How much charge puts FO¹⁶⁺'s 1sσ level at −78.125?

An electron in ℝ³ has H = −½Δ − λ(9/r_A + 8/r_B) in atomic units, with A and B fixed 0.08 apart. 1sσ is the lowest level with axial angular momentum 0. We enclose the coupling λ at which its energy is −78.125.

Bounds are rounded outwards (lower ones down, upper ones up), and the denominator ⟨P·WP⟩ is rounded down. Gaps come from the printed bounds.

Put ξ = (r_A+r_B)/0.08, η = (r_B−r_A)/0.08 and ψ = e^(−0.5ξ)P(ξ,η). Times 2r_Ar_B, the equation becomes LP = λWP, with W = 1.36ξ + 0.08η ≥ 1.28 and
LP = −(ξ²−1)(P_ξξ − P_ξ) − 2ξ(P_ξ − 0.5P) − (1−η²)(P_ηη − 0.25P) + 2ηP_η.
L is symmetric for the weight e^(−ξ), under which ξ and η are independent, with ⟨ξ⟩ = 2, ⟨ξ²⟩ = 5, ⟨ξ³⟩ = 16, ⟨ξ⁴⟩ = 65, ⟨η²⟩ = 1/3, ⟨η⁴⟩ = 1/5, ⟨η⁶⟩ = 1/7 and ⟨η⁸⟩ = 1/9.

λ is the lowest eigenvalue of this problem, and Temple's bound needs a floor ρ under the second. The values of 1/λ are the eigenvalues of the attraction relative to −½Δ + 78.125. For one charge Z they are (2/25)Z times 1 (once), 1/2, 1/3, …, from hydrogen's levels at m = 0. By Weyl's inequality, the sum's second is at most A's second plus B's first. So 1/λ₂ ≤ (18/25)(1/2) + (16/25)(1), and ρ = 1 will do. Adding the two top ones already gives λ ≥ 25/34.

L acts as
L(1) = 0.25 + ξ − 0.25η²,
L(η²) = −2 + 6.25η² + ξη² − 0.25η⁴,
L(ξ) = −1 − 1.75ξ + 2ξ² − 0.25ξη²,
L(η) = 2.25η + ξη − 0.25η³,
so P = 41 + ξ + η + 2η² has LP = 5.25 + 39.25ξ + 2.25η + 2ξ² + ξη + 2.25η² + 1.75ξη² − 0.25η³ − 0.5η⁴ and WP = 55.76ξ + 3.28η + 1.36ξ² + 1.44ξη + 0.08η² + 2.72ξη² + 0.16η³.
Then ⟨P·LP⟩/⟨P·WP⟩ ≈ 4227.224/5314.880, the mean, is between 0.79535 and 0.79536, so λ ≤ 0.79536. The residual f = LP − 0.8WP is
5.25 − 5.358ξ − 0.374η + 0.912ξ² − 0.152ξη + 2.186η² − 0.426ξη² − 0.378η³ − 0.5η⁴.
Averaged over η, f² is about 34.958 − 64.738ξ + 40.997ξ² − 10.032ξ³ + 0.83174ξ⁴, and its exact coefficients give ⟨f²⟩ ≤ 4.02. The variance is at most ⟨f²/W⟩/⟨P·WP⟩, and W ≥ 1.28 puts that under 4.02/(1.28×5314.880) ≤ 0.000591. Temple's bound, mean − variance/(ρ − mean), is λ ≥ 0.79535 − 0.000591/(1 − 0.79536) ≥ 0.7924.

Goerisch's device recovers what W ≥ 1.28 wastes: for any polynomial w, ⟨f²/W⟩ ≤ 2⟨fw⟩ − ⟨Ww²⟩ + ⟨(f−Ww)²⟩/1.28. From 3.15 at w = 0, the best w of degrees (0,1) in ξ and η gives 2.94 (λ ≥ 0.79264), (1,2) gives 1.53 (λ ≥ 0.79394), (1,4) gives 1.52 (λ ≥ 0.79395), (2,6) gives 1.13 (λ ≥ 0.79431) and (4,8) gives 0.957 (λ ≥ 0.79447).

At w = 0, dropping any term but the 41 from 41 + ξ + η + 2η² leaves [0.785, 0.796] without 2η², [0.784, 0.796] without ξ and [0.7909, 0.7956] without η.

Lehmann's method maximizes Temple's bound over all P of given degrees in ξ and η, still with ρ = 1. The small w has the same degrees as P, and the large w, which the gap refers to, one more in ξ and two more in η. Each row raises whichever degree turns out to help more.
degrees | λ ≥ (small w) | λ ≥ (large w) | λ ≤ | gap/λ | time
(0,0) | 0.780 | 0.786 | 0.797 | 1.4% | 1 ms
(1,0) | 0.7853 | 0.7898 | 0.7960 | 0.78% | 2 ms
(1,1) | 0.7868 | 0.7905 | 0.7957 | 0.65% | 4 ms
(1,2) | 0.79418 | 0.79454 | 0.79533 | 0.099% | 7 ms
(2,2) | 0.79498 | 0.79507 | 0.79528 | 0.026% | 20 ms
(3,2) | 0.795179 | 0.795204 | 0.795267 | 0.0079% | 20 ms
(4,2) | 0.795232 | 0.795242 | 0.795266 | 0.0030% | 40 ms
(5,2) | 0.7952501 | 0.7952548 | 0.7952648 | 0.0013% | 60 ms

By scaling, charges 9 and 8 at the distance 0.08λ have the energy (−78.125)/λ². By the virial theorem, distance times energy falls as they part, so FO¹⁶⁺ at 0.08 has 1sσ below (−78.125)/0.795265 ≤ −98.23.